A lower bound worked in full for H₂SiOH⁻ with Si–H at 2.7 Å, (4e, 4o)

The model geometry is Cs, with these bond lengths in Å: Si–O 1.77; O–H1 0.96; Si–H2, Si–H3 1.58. Angles: H2–Si–O 99°, H1–O–Si 110°. Dihedral: H2–Si–O–H1 46°. From there Si–H2 and Si–H3 are set to 2.7 Å, the pieces moving rigidly. H is the Coulomb Hamiltonian of 4 electrons in the 4 natural orbitals of a ¹A′ CASSCF/def2-SVP solution, with 11 inner orbitals (9 a′, 2 a″) kept full.

Orbitals (Cs labels; main atomic weights):
1 (a′): σ(Si–H); H2/H3 1s 63%, Si 3p 34%
2 (a″): σ(Si–H); H2/H3 1s 70%, Si 3p 26%
3 (a′): σ*(Si–H); Si 3p 55%, H2/H3 1s 35%
4 (a″): σ*(Si–H); Si 3p 62%, H2/H3 1s 30%

With E_pq = Σ_σ a†_pσ a_qσ, and leaving out the constant energy of the nuclei and inner orbitals, H = Σ h_pq E_pq + ½ Σ (pq|rs)(E_pq E_rs − δ_qr E_ps). The integrals below, rounded to whole millihartrees (mEh), define this finite model, whose lower bounds say nothing about the continuum. Those not related to them by permutation symmetry are zero.
h₁₁ = −848, h₂₂ = −858, h₃₃ = −676, h₄₄ = −628, h₁₃ = 61, h₂₄ = −70
(11|11) = 284, (22|22) = 295, (33|33) = 317, (44|44) = 305, (11|22) = 285, (11|33) = 289, (11|44) = 272, (22|33) = 284, (22|44) = 279, (33|44) = 293
(12|12) = 117, (13|13) = 78, (14|14) = 51, (23|23) = 64, (24|24) = 74, (34|34) = 76
(11|13) = −30, (11|24) = 39, (12|14) = 65, (12|23) = −74, (12|34) = −88, (13|22) = −46, (13|24) = −68, (13|33) = −7, (13|44) = −11, (14|23) = −56, (14|34) = −51, (22|24) = 44, (23|34) = 57, (24|33) = 22, (24|44) = 4

Enclose its lowest singlet energy E by a trial state and a certificate short enough to check.

Energy bounds are rounded outwards (lower ones down, upper ones up), and floors on eigenvalues and the certificate's constant are rounded down. Gaps come from the printed energies.

The determinant Φ with occupations |2200⟩ has E₀ = 2h₁₁ + 2h₂₂ + (11|11) + (22|22) + 4(11|22) − 2(12|12) = −1927. These orthogonal functions have its spin:
E₃₁²Φ/2, with coupling to Φ (13|13) = 78, lies −2h₁₁ + 2h₃₃ − (11|11) + (33|33) − 4(11|22) + 4(22|33) + 2(12|12) − 2(23|23) = 479 above it
E₄₂²Φ/2, with coupling to Φ (24|24) = 74, lies −2h₂₂ + 2h₄₄ − (22|22) + (44|44) − 4(11|22) + 4(11|44) + 2(12|12) − 2(14|14) = 550 above it
E₃₂E₄₁Φ, with squared norm 4 and coupling to Φ −2(13|24) + 4(14|23) = −88
E₃₁²E₄₂²Φ/4, with coupling to Φ 0
E₃₂²Φ/2, with coupling to Φ (23|23) = 64
On Φ and these, H − E₀ has the lower triangle [0; 78, 479; 74, 0, 550; −88, 312, 312, 2246; 0, 74, 78, −88, 961; 64, 117, 76, −48, 51, 480]. The coefficients 1, −0.2, −0.17, 0.08, 0.04, −0.05 give E ≤ −1927 − 42.1394/1.0986 ≤ −1965.35. Full CI, which is numerically exact, gives E ≤ −1994.869, so the correlation energy E₀ − E is 67.869 mEh.

On 4 electrons, H is a sum over pairs of K = (h + h′)/3 + v, where h and h′ act on the pair's two electrons and v is their repulsion. A singlet has on average 3 singlet and 3 triplet pairs. Each costs at least K's lowest eigenvalue for its spin (the D condition). The normalized pair 11 has 2×(−848)/3 + 284 = −281.3, and 12 has (−848 − 858)/3 + 285 ± 117. Here are K's blocks, as rounded lower triangles, each with a floor on its eigenvalues that was proved by exact elimination.
Singlet 11, 13, 22, 24, 33, 44: [−281.3; −13.7, −141.0; 117.0, −104.7, −277.0; 91.9, −144.0, 29.2, −142.3; 78.0, 18.9, 64.0, 80.6, −133.7; 51.0, −72.1, 74.0, −27.3, 76.0, −113.7] ≥ −440.3
Singlet 12, 14, 23, 34: [−166.7; 80.7, −169.0; −99.7, −156.0, −163.3; −124.0, −41.7, 55.7, −65.7] ≥ −323.7
Triplet 12, 14, 23, 34: [−400.7; −49.3, −271.0; −48.3, −20.0, −291.3; −12.0, 60.3, 58.3, −217.7] ≥ −440.3
Triplet 13, 24: [−297.0; −32.0, −290.3] ≥ −325.9
So E ≥ −3×440.3 − 3×440.3 = −2641.8, a gap of 953% of the correlation energy.

Holes give the Q condition. The full shell has the Fock elements F₁₁ = −848 + 284 + 2×285 − 117 + 2×289 − 78 + 2×272 − 51 = 882, F₂₂ = −858 + 295 + 2×285 − 117 + 2×284 − 64 + 2×279 − 74 = 878, F₃₃ = −676 + 317 + 2×289 − 78 + 2×284 − 64 + 2×293 − 76 = 1155, F₄₄ = −628 + 305 + 2×272 − 51 + 2×279 − 74 + 2×293 − 76 = 1164, F₁₃ = 35 and F₂₄ = −22, and the energy tr(h + F) = 1069. Its 4 holes have −F for h and the same repulsion, and form 3 singlet and 3 triplet pairs.
Singlet 11, 13, 22, 24, 33, 44: [−304.0; −58.9, −312.0; 117.0, −104.7, −290.3; 91.9, −144.0, 72.6, −327.7; 78.0, −26.4, 64.0, 80.6, −453.0; 51.0, −72.1, 74.0, 16.0, 76.0, −471.0] ≥ −568.0
Singlet 12, 14, 23, 34: [−184.7; 111.3, −359.0; −131.7, −156.0, −329.7; −124.0, −73.7, 86.3, −404.0] ≥ −501.4
Triplet 12, 14, 23, 34: [−418.7; −18.7, −461.0; −16.3, −20.0, −457.7; −12.0, 28.3, 27.7, −556.0] ≥ −572.9
Triplet 13, 24: [−468.0; −32.0, −475.7] ≥ −504.1
So E ≥ 1069 − 3×568.0 − 3×572.9 = −2353.7, a gap of 529%.

Subtracting squares first does better. Let γ_pq = ⟨E_pq⟩ and Γ_pq,rs = Σ_στ ⟨a†_pσ a†_qτ a_sτ a_rσ⟩ = Γ_qp,sr = Γ_rs,pq in a real state, so that ⟨H⟩ = Σ h_pq γ_pq + ½ Σ (pr|qs) Γ_pq,rs. ‖B‖² is ⟨B†B⟩ summed over any spin components, P†_pq = a†_p↑a†_q↓ + a†_q↑a†_p↓ (one term if p = q), and σ_pq = a†_p σ a_q with Pauli's matrices.
s₁ = ‖P†₁₂ − 0.51P†₂₃ + 0.44P†₁₄ − 0.32P†₃₄‖² = 3.1122 − 1.1936γ₁₁ − 1.2601γ₂₂ − 0.3625γ₃₃ − 0.296γ₄₄ + 1.3016γ₁₃ − 1.2064γ₂₄ + Γ₁₂,₁₂ + Γ₁₂,₂₁ + 0.1936Γ₁₄,₁₄ + 0.1936Γ₁₄,₄₁ + 0.2601Γ₂₃,₂₃ + 0.2601Γ₂₃,₃₂ + 0.1024Γ₃₄,₃₄ + 0.1024Γ₃₄,₄₃ + 0.88Γ₁₂,₁₄ − 1.02Γ₁₂,₂₃ − 1.02Γ₁₂,₃₂ − 0.64Γ₁₂,₃₄ + 0.88Γ₁₂,₄₁ − 0.64Γ₁₂,₄₃ − 0.4488Γ₁₄,₂₃ − 0.4488Γ₁₄,₃₂ − 0.2816Γ₁₄,₃₄ − 0.2816Γ₁₄,₄₃ + 0.3264Γ₂₃,₃₄ + 0.3264Γ₂₃,₄₃
s₂ = ‖P†₂₂ + 0.83P†₁₁ + 0.28P†₃₃ + 0.27P†₄₄‖² = 1.8402 − 0.6889γ₁₁ − γ₂₂ − 0.0784γ₃₃ − 0.0729γ₄₄ + 0.34445Γ₁₁,₁₁ + 0.5Γ₂₂,₂₂ + 0.0392Γ₃₃,₃₃ + 0.03645Γ₄₄,₄₄ + 0.83Γ₁₁,₂₂ + 0.2324Γ₁₁,₃₃ + 0.2241Γ₁₁,₄₄ + 0.28Γ₂₂,₃₃ + 0.27Γ₂₂,₄₄ + 0.0756Γ₃₃,₄₄
s₃ = ‖P†₂₂ + 0.7P†₂₄ − 0.46P†₁₃ + 0.13P†₃₃‖² = 2.4201 − 0.2116γ₁₁ − 1.49γ₂₂ − 0.2285γ₃₃ − 0.49γ₄₄ + 0.1196γ₁₃ − 1.4γ₂₄ + 0.2116Γ₁₃,₁₃ + 0.2116Γ₁₃,₃₁ + 0.5Γ₂₂,₂₂ + 0.49Γ₂₄,₂₄ + 0.49Γ₂₄,₄₂ + 0.00845Γ₃₃,₃₃ − 0.92Γ₁₃,₂₂ − 0.644Γ₁₃,₂₄ − 0.1196Γ₁₃,₃₃ − 0.644Γ₁₃,₄₂ + 1.4Γ₂₂,₂₄ + 0.13Γ₂₂,₃₃ + 0.182Γ₂₄,₃₃
s₄ = ‖P†₁₁ + 0.52P†₂₄ − 0.46P†₁₃ + 0.19P†₃₃‖² = 2.0001 − 1.2116γ₁₁ − 0.2704γ₂₂ − 0.2477γ₃₃ − 0.2704γ₄₄ + 1.0948γ₁₃ + 0.5Γ₁₁,₁₁ + 0.2116Γ₁₃,₁₃ + 0.2116Γ₁₃,₃₁ + 0.2704Γ₂₄,₂₄ + 0.2704Γ₂₄,₄₂ + 0.01805Γ₃₃,₃₃ − 0.92Γ₁₁,₁₃ + 1.04Γ₁₁,₂₄ + 0.19Γ₁₁,₃₃ − 0.4784Γ₁₃,₂₄ − 0.1748Γ₁₃,₃₃ − 0.4784Γ₁₃,₄₂ + 0.1976Γ₂₄,₃₃
s₅ = ‖σ₁₁ + 0.97σ₂₂‖² = 3γ₁₁ + 2.8227γ₂₂ − 3Γ₁₁,₁₁ − 1.94Γ₁₂,₁₂ − 3.88Γ₁₂,₂₁ − 2.8227Γ₂₂,₂₂
s₆ = ‖E₁₂ − 0.93E₂₃ − 0.81E₃₄ − 0.65E₄₃‖² = γ₂₂ + 1.2874γ₃₃ + 0.6561γ₄₄ + Γ₁₂,₂₁ + 0.8649Γ₂₃,₃₂ + 1.0786Γ₃₄,₄₃ − 1.86Γ₁₃,₂₂ − 1.3Γ₁₃,₂₄ − 1.62Γ₁₄,₂₃ + 1.209Γ₂₃,₃₄ + 1.5066Γ₂₄,₃₃ + 1.053Γ₃₃,₄₄
s₇ = ‖E₁₃ − 0.78E₂₄ + 0.31E₃₁ − 0.31E₄₂‖² = 0.0961γ₁₁ + 0.0961γ₂₂ + γ₃₃ + 0.6084γ₄₄ + 1.0961Γ₁₃,₃₁ + 0.7045Γ₂₄,₄₂ + 0.62Γ₁₁,₃₃ − 1.1036Γ₁₂,₃₄ − 1.7522Γ₁₄,₃₂ + 0.4836Γ₂₂,₄₄
s₈ = ‖P†₁₄ − 0.63P†₁₂ − 0.46P†₂₃ + 0.16P†₃₄‖² = 3.2682 − 1.3969γ₁₁ − 0.6085γ₂₂ − 0.2372γ₃₃ − 1.0256γ₄₄ − 0.8996γ₁₃ + 1.4072γ₂₄ + 0.3969Γ₁₂,₁₂ + 0.3969Γ₁₂,₂₁ + Γ₁₄,₁₄ + Γ₁₄,₄₁ + 0.2116Γ₂₃,₂₃ + 0.2116Γ₂₃,₃₂ + 0.0256Γ₃₄,₃₄ + 0.0256Γ₃₄,₄₃ − 1.26Γ₁₂,₁₄ + 0.5796Γ₁₂,₂₃ + 0.5796Γ₁₂,₃₂ − 0.2016Γ₁₂,₃₄ − 1.26Γ₁₂,₄₁ − 0.2016Γ₁₂,₄₃ − 0.92Γ₁₄,₂₃ − 0.92Γ₁₄,₃₂ + 0.32Γ₁₄,₃₄ + 0.32Γ₁₄,₄₃ − 0.1472Γ₂₃,₃₄ − 0.1472Γ₂₃,₄₃
s₉ = ‖E₄₃ − 0.87E₃₄ + 0.17E₂₃ + 0.09E₁₂‖² = 0.0081γ₂₂ + 1.0289γ₃₃ + 0.7569γ₄₄ + 0.0081Γ₁₂,₂₁ + 0.0289Γ₂₃,₃₂ + 1.7569Γ₃₄,₄₃ + 0.0306Γ₁₃,₂₂ + 0.18Γ₁₃,₂₄ − 0.1566Γ₁₄,₂₃ + 0.34Γ₂₃,₃₄ − 0.2958Γ₂₄,₃₃ − 1.74Γ₃₃,₄₄
s₁₀ = ‖P†₂₃ + 0.61P†₁₄ + 0.24P†₁₂‖² = 2.8594 − 0.4297γ₁₁ − 1.0576γ₂₂ − γ₃₃ − 0.3721γ₄₄ − 0.48γ₁₃ − 0.2928γ₂₄ + 0.0576Γ₁₂,₁₂ + 0.0576Γ₁₂,₂₁ + 0.3721Γ₁₄,₁₄ + 0.3721Γ₁₄,₄₁ + Γ₂₃,₂₃ + Γ₂₃,₃₂ + 0.2928Γ₁₂,₁₄ + 0.48Γ₁₂,₂₃ + 0.48Γ₁₂,₃₂ + 0.2928Γ₁₂,₄₁ + 1.22Γ₁₄,₂₃ + 1.22Γ₁₄,₃₂

In ⟨H⟩ − 145.5s₁ − 133s₂ − 82s₃ − 109s₄ − 13.1s₅ − 23s₆ − 20s₇ − 11.4s₈ − 5s₉ − 2.8s₁₀, these coefficients change:
constant: −3.1122×145.5 − 1.8402×133 − 2.4201×82 − 2.0001×109 − 3.2682×11.4 − 2.8594×2.8 ≥ −1159.3
γ₁₁: −848 + 1.1936×145.5 + 0.6889×133 + 0.2116×82 + 1.2116×109 − 3×13.1 − 0.0961×20 + 1.3969×11.4 + 0.4297×2.8 ≈ −457.39
γ₂₂: −858 + 1.2601×145.5 + 133 + 1.49×82 + 0.2704×109 − 2.8227×13.1 − 23 − 0.0961×20 + 0.6085×11.4 − 0.0081×5 + 1.0576×2.8 ≈ −442.04
γ₃₃: −676 + 0.3625×145.5 + 0.0784×133 + 0.2285×82 + 0.2477×109 − 1.2874×23 − 20 + 0.2372×11.4 − 1.0289×5 + 2.8 ≈ −616.34
γ₄₄: −628 + 0.296×145.5 + 0.0729×133 + 0.49×82 + 0.2704×109 − 0.6561×23 − 0.6084×20 + 1.0256×11.4 − 0.7569×5 + 0.3721×2.8 ≈ −523.89
γ₁₃: 122 − 1.3016×145.5 − 0.1196×82 − 1.0948×109 + 0.8996×11.4 + 0.48×2.8 ≈ −184.92
γ₂₄: −140 + 1.2064×145.5 + 1.4×82 − 1.4072×11.4 + 0.2928×2.8 ≈ 135.11
Γ₁₁,₁₁: 142 − 0.34445×133 − 0.5×109 + 3×13.1 ≈ 80.99
Γ₁₂,₁₂: 285 − 145.5 + 1.94×13.1 − 0.3969×11.4 − 0.0576×2.8 ≈ 160.23
Γ₁₂,₂₁: 117 − 145.5 + 3.88×13.1 − 23 − 0.3969×11.4 − 0.0081×5 − 0.0576×2.8 ≈ −5.4
Γ₁₃,₁₃: 289 − 0.2116×82 − 0.2116×109 ≈ 248.58
Γ₁₃,₃₁: 78 − 0.2116×82 − 0.2116×109 − 1.0961×20 ≈ 15.66
Γ₁₄,₁₄: 272 − 0.1936×145.5 − 11.4 − 0.3721×2.8 ≈ 231.39
Γ₁₄,₄₁: 51 − 0.1936×145.5 − 11.4 − 0.3721×2.8 ≈ 10.39
Γ₂₂,₂₂: 147.5 − 0.5×133 − 0.5×82 + 2.8227×13.1 ≈ 76.98
Γ₂₃,₂₃: 284 − 0.2601×145.5 − 0.2116×11.4 − 2.8 ≈ 240.94
Γ₂₃,₃₂: 64 − 0.2601×145.5 − 0.8649×23 − 0.2116×11.4 − 0.0289×5 − 2.8 ≈ 0.91
Γ₂₄,₂₄: 279 − 0.49×82 − 0.2704×109 ≈ 209.35
Γ₂₄,₄₂: 74 − 0.49×82 − 0.2704×109 − 0.7045×20 ≈ −9.74
Γ₃₃,₃₃: 158.5 − 0.0392×133 − 0.00845×82 − 0.01805×109 ≈ 150.63
Γ₃₄,₃₄: 293 − 0.1024×145.5 − 0.0256×11.4 ≈ 277.81
Γ₃₄,₄₃: 76 − 0.1024×145.5 − 1.0786×23 − 0.0256×11.4 − 1.7569×5 ≈ 27.22
Γ₄₄,₄₄: 152.5 − 0.03645×133 ≈ 147.65
Γ₁₁,₁₃: −60 + 0.92×109 = 40.28
Γ₁₁,₂₂: 117 − 0.83×133 = 6.61
Γ₁₁,₂₄: 130 − 1.04×109 = 16.64
Γ₁₁,₃₃: 78 − 0.2324×133 − 0.19×109 − 0.62×20 ≈ 13.98
Γ₁₁,₄₄: 51 − 0.2241×133 ≈ 21.19
Γ₁₂,₁₄: 78 − 0.88×145.5 + 1.26×11.4 − 0.2928×2.8 ≈ −36.5
Γ₁₂,₂₃: −148 + 1.02×145.5 − 0.5796×11.4 − 0.48×2.8 ≈ −7.54
Γ₁₂,₃₂: −92 + 1.02×145.5 − 0.5796×11.4 − 0.48×2.8 ≈ 48.46
Γ₁₂,₃₄: −136 + 0.64×145.5 + 1.1036×20 + 0.2016×11.4 ≈ −18.51
Γ₁₂,₄₁: 130 − 0.88×145.5 + 1.26×11.4 − 0.2928×2.8 ≈ 15.5
Γ₁₂,₄₃: −112 + 0.64×145.5 + 0.2016×11.4 ≈ −16.58
Γ₁₃,₂₂: −148 + 0.92×82 + 1.86×23 − 0.0306×5 ≈ −29.93
Γ₁₃,₂₄: −176 + 0.644×82 + 0.4784×109 + 1.3×23 − 0.18×5 ≈ −42.05
Γ₁₃,₃₃: −14 + 0.1196×82 + 0.1748×109 ≈ 14.86
Γ₁₃,₄₂: −112 + 0.644×82 + 0.4784×109 ≈ −7.05
Γ₁₄,₂₃: −176 + 0.4488×145.5 + 1.62×23 + 0.92×11.4 + 0.1566×5 − 1.22×2.8 ≈ −65.58
Γ₁₄,₃₂: −136 + 0.4488×145.5 + 1.7522×20 + 0.92×11.4 − 1.22×2.8 ≈ −28.58
Γ₁₄,₃₄: −22 + 0.2816×145.5 − 0.32×11.4 ≈ 15.32
Γ₁₄,₄₃: −102 + 0.2816×145.5 − 0.32×11.4 ≈ −64.68
Γ₂₂,₂₄: 88 − 1.4×82 = −26.8
Γ₂₂,₃₃: 64 − 0.28×133 − 0.13×82 = 16.1
Γ₂₂,₄₄: 74 − 0.27×133 − 0.4836×20 ≈ 28.42
Γ₂₃,₃₄: 114 − 0.3264×145.5 − 1.209×23 + 0.1472×11.4 − 0.34×5 ≈ 38.68
Γ₂₃,₄₃: 44 − 0.3264×145.5 + 0.1472×11.4 ≈ −1.81
Γ₂₄,₃₃: 114 − 0.182×82 − 0.1976×109 − 1.5066×23 + 0.2958×5 ≈ 44.36
Γ₃₃,₄₄: 76 − 0.0756×133 − 1.053×23 + 1.74×5 ≈ 50.43
Sharing each, unrounded, among its equal moments gives new integrals, and a new K.
Singlet 11, 13, 22, 24, 33, 44: [−142.95; −15.10, −93.66; 6.61, −21.17, −140.74; 11.77, −24.55, 12.90, −122.38; 13.98, −33.08, 16.10, 31.37, −109.64; 21.19, −72.12, 28.42, 37.50, 50.43, −53.96] ≥ −149.79
Singlet 12, 14, 23, 34: [−144.98; 12.02, −85.31; −10.36, −47.08, −110.95; −17.55, −55.50, 40.95, −75.05] ≥ −149.67
Triplet 12, 14, 23, 34: [−134.18; −3.48, −106.09; 2.82, −18.50, −112.76; −0.96, 9.18, −2.27, −129.49] ≥ −134.65
Triplet 13, 24: [−124.99; −17.50, −102.89] ≥ −134.64
So E ≥ −1159.3 − 3×149.79 − 3×134.65 = −2012.62, a gap of 26%, and with the short trial state −2012.62 ≤ E ≤ −1965.35.

What each square buys, with the weights optimized afresh each time:
square | E ≥ with those up to it | E ≥ with all but it
s₁ | −2280 | −2311
s₂ | −2164.7 | −2207
s₃ | −2115.4 | −2094.4
s₄ | −2094.4 | −2098.5
s₅ | −2059.4 | −2081.1
s₆ | −2043.3 | −2057.0
s₇ | −2017.1 | −2037.0
s₈ | −2013.1 | −2017.0
s₉ | −2012.1 | −2012.7
s₁₀ | −2011.3 | −2012.1

A semidefinite program over all squares of aa, a†a† and a†a (DQG) certifies −1995.681 (a gap of 1.2%, in 0.02 s). Adding T1 and T2′, the sums of two squares of cubic operators whose three-electron terms cancel, gives −1994.874 (a gap of 0.0074%, in 0.04 s).